A particle in a floor plan of 13 rectangles

· A · · ·
· B · · ·
· C D · E
F G H I J
K · L M ·

The columns are 1, 2, 3, 3 and 3 wide, and the rows, from the top, 1, 2, 2, 4 and 2 high. Bound the lowest eigenvalue λ of the continuum −∇² in the lettered region, with ψ = 0 on its walls. How is the kinetic energy shared between the directions?

Bounds, including the ranges in percent, are rounded outwards (lower ones down, upper ones up). Gaps and those ranges come from the printed bounds.

Enlarging the region lowers λ, so the enclosing 12×11 box gives λ ≥ π²(1/144 + 1/121) ≥ 0.1501. Rounding it into a disc of the same area 84 also lowers it (Faber–Krahn), so λ ≥ 2.4048²π/84 ≥ 0.2162. Along a wall-to-wall chord of length ℓ, the kinetic energy is at least π²/ℓ² per unit probability. Summed over the axis-parallel chords through a point, 1/ℓ² is 1/144 + 1/81 = 25/1296 in G; 1/144 + 1/64 = 13/576 in H; 1/144 + 1/36 = 5/144 in F, I and J; 1/64 + 1/36 = 25/576 in L; 1/81 + 1/25 = 106/2025 in C; 1/36 + 1/36 = 1/18 in M; and no less in A, B, D, E and K. So λ ≥ 25π²/1296 ≥ 0.1903.

The inscribed 6×6 rectangle HILM gives λ ≤ π²/18 ≤ 0.5484. A better trial state mixes the normalized ground states of three rectangles, each extended by zero: u₁ on HILM (6×6, level 0.5484), u₂ on CDGH (5×6, level 0.6690) and u₃ on FGHIJ (12×4, level 0.6854). Where they overlap, (∫uᵢuⱼ, ∫∇uᵢ·∇uⱼ) is (0.240, −0.0386) for u₁u₂; (0.687, 0.236) for u₁u₃; (0.507, 0.174) for u₂u₃. These are rounded to the safe side, and ψ = 10u₁ + 7u₂ + 4u₃ has ∫ψ² ≥ 281.952 and ∫|∇ψ|² ≤ 121.8074, so λ ≤ 0.4321.

Hersch's method gives each shared edge its own number p, and adds p∫ψ² over that edge to the energy on one side and −p∫ψ² on the other, which changes nothing in total. Each rectangle then separates into intervals with these Robin coefficients at their ends (∞ at walls), and λ is at least the lowest rectangle's level. The table gives each interval's two coefficients and its ground state, with rounded constants and coordinates measured within the rectangle, and adds up the exact levels, each rounded down.

rectangle | x ends: ground state | y ends: ground state | level ≥
A | (∞, ∞): sin(πx/2) | (−1.62, ∞): sinh(1.45(1−y)) | 2.467 − 2.107 = 0.360
B | (∞, ∞): sin(πx/2) | (−1.46, 1.62): sinh(1.46(2−y) + 1.5) | 2.467 − 2.131 = 0.336
C | (∞, −0.16): sin(0.668x) | (−0.47, 1.46): sinh(0.341(2−y) + 0.24) | 0.445 − 0.117 = 0.328
D | (0.16, ∞): sin(0.609(3−x)) | (−0.53, ∞): sinh(0.213(2−y)) | 0.371 − 0.046 = 0.325
E | (∞, ∞): sin(πx/3) | (−0.93, ∞): sinh(0.876(2−y)) | 1.096 − 0.767 = 0.329
F | (∞, −1.06): sinh(0.427x) | (3.08, ∞): sin(0.727(4−y)) | −0.183 + 0.529 = 0.346
G | (1.06, −0.33): sin(0.101x + 0.095) | (∞, 0.47): sin(0.566y) | 0.010 + 0.320 = 0.330
H | (0.33, 0.16): cos(0.375x − 0.72) | (0.47, 0.53): cos(0.430y − 0.83) | 0.140 + 0.184 = 0.324
I | (−0.16, 0.4): sin(0.114(3−x) + 0.28) | (0.45, ∞): sin(0.562(4−y)) | 0.012 + 0.315 = 0.327
J | (−0.4, ∞): sinh(0.263(3−x)) | (∞, 0.93): sin(0.636y) | −0.070 + 0.403 = 0.333
K | (∞, ∞): sin(πx) | (∞, −3.08): sinh(3.08y) | 9.869 − 9.487 = 0.382
L | (∞, 0.02): sin(0.536x) | (∞, −0.47): sin(0.211y) | 0.287 + 0.044 = 0.331
M | (−0.02, ∞): sin(0.511(3−x)) | (∞, −0.45): sin(0.271y) | 0.260 + 0.073 = 0.333

Hence λ ≥ 0.324, set by H. Subdividing tightens this. Each row below uses the optimal p on its grid for the lower bound, and Rayleigh–Ritz with piecewise biquadratic functions for the upper one. Graded parts grow as 1:3:5:… from both ends.

parts per side | numbers p | functions | lower | upper | gap/upper | time
1 | 14 | 29 | 0.327 | 0.380 | 14% | 6 ms
2 equal | 80 | 161 | 0.346 | 0.375 | 7.7% | 10 ms
4 equal | 368 | 737 | 0.358 | 0.372 | 3.8% | 40 ms
8 equal | 1568 | 3137 | 0.3646 | 0.3708 | 1.7% | 0.1 s
8 graded | 1568 | 3137 | 0.3670 | 0.3702 | 0.86% | 0.1 s
16 graded | 6464 | 12929 | 0.36917 | 0.37008 | 0.25% | 0.6 s

The certificate's 0.324 closes 70% of the gap between Faber–Krahn's 0.2162 and the upper bound 0.37008.

Let T be the ground state's kinetic energy along the x axis. Multiplying that term by t is the same as dividing lengths along the axis by √t, and the new level is at most 0.37008 + (t − 1)T.

t | lower | upper | hence
0.25 | 0.24454 | 0.24537 | T ≤ 0.168
0.64 | 0.3165 | 0.3178 | T ≤ 0.149
0.81 | 0.3421 | 0.3435 | T ≤ 0.148
1.21 | 0.3959 | 0.3976 | T ≥ 0.122
1.44 | 0.4241 | 0.4260 | T ≥ 0.122
4 | 0.6801 | 0.6826 | T ≥ 0.103

With 0.36917 ≤ λ ≤ 0.37008, T is 32% to 41% of λ along x (the best trial state has 36.5%).